Is there a gap in a qubit chain with the moves 010 ↔ 100 and 011 ↔ 110?

Each site of an infinite chain has the states |0⟩, |1⟩, and H = Σhᵢ, where hᵢ acts on 3 consecutive sites as P₁ + P₂ + P₃, with orthogonal projectors on
P₁: 2|010⟩ − |100⟩
P₂: 2|011⟩ − |110⟩
P₃: |101⟩
Bound Δ, the infimum of the positive spectrum over all finite defects and domain walls between zero-energy states.

All bounds are rounded outwards (lower ones down, upper ones up). The percentage width comes from the printed bounds, as does the percentage after “at least”, which is rounded down.

The moves conserve the count N(1). Up to period 3, the repeating patterns on which no term acts are 0 and 1.

Upper bounds. H maps a finite defect in such patterns only to other shapes and positions of it, and any positive level among these is at least Δ (z is the Bloch phase per step, tried at ±1). A search of hundreds of defects for low levels gave these examples:
- …111 0 111… only hops, in steps of 2. On it 5H = 10 − 2z − 2z⁻¹. At z = 1 this is 6/5.
- …000 1 000… only hops, in steps of 1. On it 5H = 5 − 2z − 2z⁻¹. At z = 1 this is 1/5.

On 4 sites, h₁+h₂ splits the strings on which it acts into connected classes:
0010 0100 1000: [[4,−2,0], [−2,5,−2], [0,−2,1]]/5, eigenvalues 0, 3/5, 7/5
0011 0110 1010 1100: [[4,−2,0,0], [−2,5,0,−2], [0,0,9,−2], [0,−2,−2,2]]/5, characteristic polynomial 125x⁴ − 500x³ + 625x² − 250x + 16, eigenvalues 0.0784, 0.612, 1.39, 1.92
0101 1001 (and 1 more with this spectrum): [[9,−2], [−2,1]]/5, characteristic polynomial 5x² − 10x + 1, eigenvalues (5 − 2√5)/5, (5 + 2√5)/5
0111 1101: [[4,−2], [−2,6]]/5, characteristic polynomial 5x² − 10x + 4, eigenvalues (5 − √5)/5, (5 + √5)/5

On 5 sites, h₁+h₂+h₃ has these lowest classes:
00011 00110 01010 01100 10010 10100 11000: [[4,−2,0,0,0,0,0], [−2,5,0,−2,0,0,0], [0,0,13,−2,−2,0,0], [0,−2,−2,6,0,0,−2], [0,0,−2,0,5,−2,0], [0,0,0,0,−2,10,−2], [0,0,0,−2,0,−2,2]]/5, eigenvalues 0.0980, 0.448, 0.809, 1.04, …
00101 01001 10001: [[9,−2,0], [−2,5,−2], [0,−2,1]]/5, characteristic polynomial (x − 1)(25x² − 50x + 1), eigenvalues (5 − 2√6)/5, 1, (5 + 2√6)/5
00111 01101 10101 11001: [[4,−2,0,0], [−2,10,0,−2], [0,0,14,−2], [0,−2,−2,2]]/5, characteristic polynomial 125x⁴ − 750x³ + 1400x² − 840x + 128, eigenvalues 0.230, 0.707, 2.19, 2.87
01011 01110 10011 10110 11010 11100: [[13,−2,−2,0,0,0], [−2,5,0,0,−2,0], [−2,0,5,−2,0,0], [0,0,−2,10,0,−2], [0,−2,0,0,10,−2], [0,0,0,−2,−2,2]]/5, characteristic polynomial (25x² − 75x + 46)(125x⁴ − 750x³ + 1405x² − 840x + 116), eigenvalues 0.196, 0.753, (15 − √41)/10, (15 + √41)/10, …
01111 11011 11110: [[4,−2,0], [−2,10,−2], [0,−2,1]]/5, characteristic polynomial 25x³ − 75x² + 46x − 4, eigenvalues 0.104, 0.701, 2.19

Lower bounds. Let εₘ be the least nonzero level of m consecutive terms with open ends. Terms more than 2 apart commute, so their products are ≥ 0, and ‖h‖ ≤ 1. Squaring the block and adding its translates, as Knabe did, then gives Δ ≥ (mεₘ − 2²)/(m − 2), which no length below makes positive. More flexibly, a semidefinite program makes Σᵢⱼhᵢhⱼ/(m − |i − j|) − γΣhᵢ/m + Y⊗1 − 1⊗Y ≥ 0 on the block, where Y acts on the excited states of m − 1 terms, within each class of strings that they connect. Over all translates Y cancels and only distant products are missing, so H² ≥ γH and Δ ≥ γ.
m | largest matrix | εₘ ≥ | in the class of | unknowns in Y | γ | seconds
3 | 7 | 0.0202 | 00101 | 22 | 0.149 | 0.06
4 | 13 | 0.00460 | 000101 | 80 | 0.199999 | 0.08
5 | 24 | 0.00111 | 0000101 | – | not run | 0.01
6 | 46 | 0.000275 | 00000101 | – | not run | 0.02
7 | 86 | 0.00006 | 000000101 | – | not run | 0.04
8 | 166 | 0.00001 | 0000000101 | – | not run | 0.09
9 | 314 | 0.000004 | 00000000101 | – | not run | 0.3

What mattered at m = 4. Each version of that inequality is limited by a worst block state (uncertified), whose products at distance 0, 1, … add up to about the best γ, in units of its energy. With Y = 0 it has 2, 11, 48, 39% of its energy on successive terms, whereas Y forces equal shares.
version | % of its energy in the leading parts of h | products by distance | γ
Y = 0 | P₁: 61, P₃: 39 | 1.000, −1.327, ≈0, ≈0 | none
no products beyond distance 2 | P₃: 47, P₁: 28, P₂: 25 | 1.000, −0.707, −0.134 | 0.159
full | P₁: 100 | 1.000, −0.800, ≈0, ≈0 | 0.199999

So 0.199999 ≤ Δ ≤ 1/5, a width of under 0.001% of the upper bound. The level ε₉ ≤ 0.000005, with ≈0, ≈0, ≈0, <1, 1, 3, 12, 47, 37% of its energy on successive terms, lies at least 99% below Δ: the ends put it inside the bulk gap.